Choosing moments to bound the energy of a seven-site cluster with 13 bonds in the Hubbard model

The seven sites have one orbital each, and the 13 bonds are 1–2–…–7, 1–4, 1–7, 2–4, 2–5, 2–6, 2–7 and 3–7. The Hamiltonian is H = −t Σ hᵢⱼ + U Σ nᵢ↑nᵢ↓, where hᵢⱼ = Σσ (c†ᵢσ cⱼσ + h.c.) hops along a bond. Here t = 1 and U = 4, so energies are in units of t.

E₀ is the lowest energy of this finite lattice model with six electrons. Which of nine families of constraints raise a lower bound on it most cheaply?

Bounds are rounded outwards (lower ones down, upper ones up), and in the table of candidates, shares between 1.5% and 2% are rounded down. Unless stated otherwise, gaps and percentages come from the printed numbers.

The one-electron levels are −3.909, −0.784, −0.618, 0, 1.465, 1.618 and 2.227, so six free electrons close a shell below a gap of 0.618, at a total of −10.62. With the interaction, the best determinant found, which breaks spin symmetry with |n↑ − n↓| up to 0.71, gives E₀ ≤ −6.1633, and a Lanczos vector of spin 0 over 1225 determinants gives E₀ ≤ −6.9174. Their difference, 0.7541, serves as the correlation energy.

A ground state makes the matrix ⟨A†B⟩ positive semidefinite for A, B in any list of operators, and has ⟨A†(Σnᵢ − 6)⟩ = 0, so the least ⟨H⟩ under these conditions is a lower bound. The first list has 1, cᵢσ, nᵢ, nᵢ↑nᵢ↓, cᵢ↑cᵢ↓, the spins Sᵢ and their adjoints. Averaging over spin rotations and the four permutations of the sites that preserve H leaves 75 unknown moments, and the bound is −10.4272. No state has the optimal moments found. They make site 5 empty, single and double with probabilities p₀ = 0.000, p₁ = 1.000 and p₂ = 0.000, for which Cauchy–Schwarz limits √(⟨h₂₅⟩² + ⟨h₄₅⟩² + ⟨h₅₆⟩²) to √(8p₁)(√p₀ + √p₂) = 0.00, yet they have √(0.937² + 0.919² + 1.085²) = 1.70.

At site 1 the equations of motion are
  [c₁↑, H] = −c₂↑ − c₄↑ − c₇↑ + 4n₁↓c₁↑,
  [n₁↓c₁↑, H] = 4n₁↓c₁↑ − (n₁↓c₂↑ − S⁻₁c₂↓ + c†₂↓c₁↑c₁↓) − (n₁↓c₄↑ − S⁻₁c₄↓ + c†₄↓c₁↑c₁↓) − (n₁↓c₇↑ − S⁻₁c₇↓ + c†₇↓c₁↑c₁↓).
They suggest some of these nine candidates, each taken together with adjoints, spin-rotated images and i ↔ j:
- Hubbard operators: nᵢ↓cᵢ↑ on the 7 sites
- bond hops: c†ᵢσ cⱼσ′ on the 13 bonds
- spin-dressed electrons: Sᶻᵢcⱼ↑ + S⁻ᵢcⱼ↓ on the 13 bonds
- pair-dressed holes: c†ⱼ↓cᵢ↑cᵢ↓ on the 13 bonds
- spin-dressed Hubbard operators: Sᶻᵢ(nⱼ↓ − ½)cⱼ↑ + S⁻ᵢ(nⱼ↑ − ½)cⱼ↓ on the 13 bonds
- distant spin dressings: Sᶻᵢcₖ↑ + S⁻ᵢcₖ↓ on the 8 pairs i, k two bonds apart
- two-site density matrices: ρ ⪰ 0 on the 13 bonds
- three-site density matrices: ρ ⪰ 0 on the 25 connected triples
- stationarity conditions: ⟨[H, A†B]⟩ = 0, true of any eigenstate, for A and B of the form cᵢ↑ or nᵢ↓cᵢ↑

Each round tries every candidate left. The table gives the share of the remaining gap that it closes, and in brackets the moments that it adds. Of those that close at least 2% and a third of the round's largest share, the best per added moment is kept. A row ends when its family is kept. We stop after six rounds. Figures for sets whose bounds aren't printed use unrounded values.

candidate | round 1 | round 2 | round 3 | round 4 | round 5 | round 6
Hubbard operators | 70% (27)
bond hops | 52% (155) | 1% (144) | 6% (126) | 0.3% (90) | 3% (58) | 0.2% (46)
spin-dressed electrons | 0% (157) | 47% (169) | 64% (228)
pair-dressed holes | 27% (140) | 2% (173) | 3% (241) | 15% (274)
spin-dressed Hubbard operators | 0% (181) | 9% (169) | 29% (273) | 15% (328) | 15% (440) | 21% (309)
distant spin dressings | 0% (67) | 44% (79)
two-site density matrices | 26% (17) | 0.4% (0) | 3% (0) | 0.1% (0) | 1% (0) | 0% (0)
three-site density matrices | 54% (645) | 24% (618) | 11% (594) | 6% (483) | 15% (372)
stationarity conditions | 0% (31) | 0.2% (24) | 0.1% (24) | 0.1% (24) | 1% (13) | 1.8% (7)

round | added | moments | largest block | seconds for the kept set | E₀ ≥ | gap/correlation energy
1 | Hubbard operators | 102 | 8 | 0.03 | −7.9693 | 139%
2 | distant spin dressings | 181 | 14 | 0.07 | −7.5114 | 79%
3 | spin-dressed electrons | 409 | 25 | 0.2 | −7.1336 | 29%
4 | pair-dressed holes | 683 | 36 | 0.6 | −7.1010 | 24%
5 | three-site density matrices | 1055 | 36 | 1.7 | −7.0742 | 21%
6 | spin-dressed Hubbard operators | 1364 | 47 | 3.1 | −7.0406 | 16%

The spin-dressed electrons work together with the Hubbard operators: they raise the bound by under 0.001 in round 1, but by 0.494 in round 2. Once the Hubbard operators are in, the gain from three-site density matrices falls from 1.888 to 0.254. Leaving one family out of the final set multiplies its gap by 5.2 (Hubbard operators), 2.2 (distant spin dressings), 2.6 (spin-dressed electrons), 1.22 (pair-dressed holes), 1.27 (three-site density matrices) and 1.27 (spin-dressed Hubbard operators).

Here are some uncertified moments of the optima found, beside the symmetry-averaged trial state's. Spin correlations are left out where the energy needn't fix them yet.

moment | round 1 | round 2 | round 6 | trial state
⟨n₁⟩ | 0.856 | 0.908 | 0.924 | 0.951
⟨n₂⟩ | 0.685 | 0.679 | 0.640 | 0.621
⟨n₄⟩ | 0.889 | 0.876 | 0.859 | 0.840
⟨n₅⟩ | 0.912 | 0.876 | 0.898 | 0.899
⟨n₁↑n₁↓⟩ | 0.023 | 0.047 | 0.062 | 0.074
⟨n₂↑n₂↓⟩ | 0.058 | 0.053 | 0.060 | 0.059
⟨n₄↑n₄↓⟩ | 0.067 | 0.065 | 0.067 | 0.055
⟨n₅↑n₅↓⟩ | 0.068 | 0.062 | 0.080 | 0.086
⟨h₁₂⟩ | 0.657 | 0.618 | 0.587 | 0.568
⟨h₁₄⟩ | 0.687 | 0.632 | 0.645 | 0.676
⟨h₂₄⟩ | 0.724 | 0.751 | 0.767 | 0.776
⟨h₂₅⟩ | 0.765 | 0.742 | 0.767 | 0.779
⟨h₄₅⟩ | 0.761 | 0.749 | 0.570 | 0.341
⟨h₅₆⟩ | 0.900 | 0.871 | 0.987 | 1.234
⟨S₁·S₂⟩ | – | – | −0.039 | −0.018
⟨S₁·S₄⟩ | – | – | −0.228 | −0.306
⟨S₂·S₄⟩ | – | – | −0.085 | −0.090
⟨S₂·S₅⟩ | – | – | −0.082 | −0.080
⟨S₄·S₅⟩ | – | – | −0.095 | 0.007
⟨S₅·S₆⟩ | – | – | −0.288 | −0.372

With the multipliers checked in interval arithmetic, the families kept give −7.0406 ≤ E₀ ≤ −6.9174. For other values of U, here is the bracket with the first list and Hubbard operators, and the share of it that one more family closes.

U | −8 | −2 | 1 | 2 | 8 | 16
E₀ ≤ | −27.616 | −13.853 | −9.288 | −8.160 | −5.566 | −4.469
E₀ ≥ | −28.631 | −14.212 | −9.490 | −8.875 | −6.879 | −5.816
bond hops | 0% | 0% | 1% | 1% | 4% | 7%
spin-dressed electrons | 11% | 17% | 66% | 48% | 46% | 45%
pair-dressed holes | 14% | 11% | 6% | 3% | 3% | 4%
spin-dressed Hubbard operators | 8% | 12% | 10% | 6% | 14% | 22%
distant spin dressings | 7% | 34% | 67% | 49% | 40% | 38%
two-site density matrices | 1% | 0.2% | 0.4% | 0.2% | 3% | 11%
three-site density matrices | 36% | 38% | 37% | 26% | 31% | 41%
stationarity conditions | 1% | 0.3% | 2% | 0.3% | 0.3% | 0.2%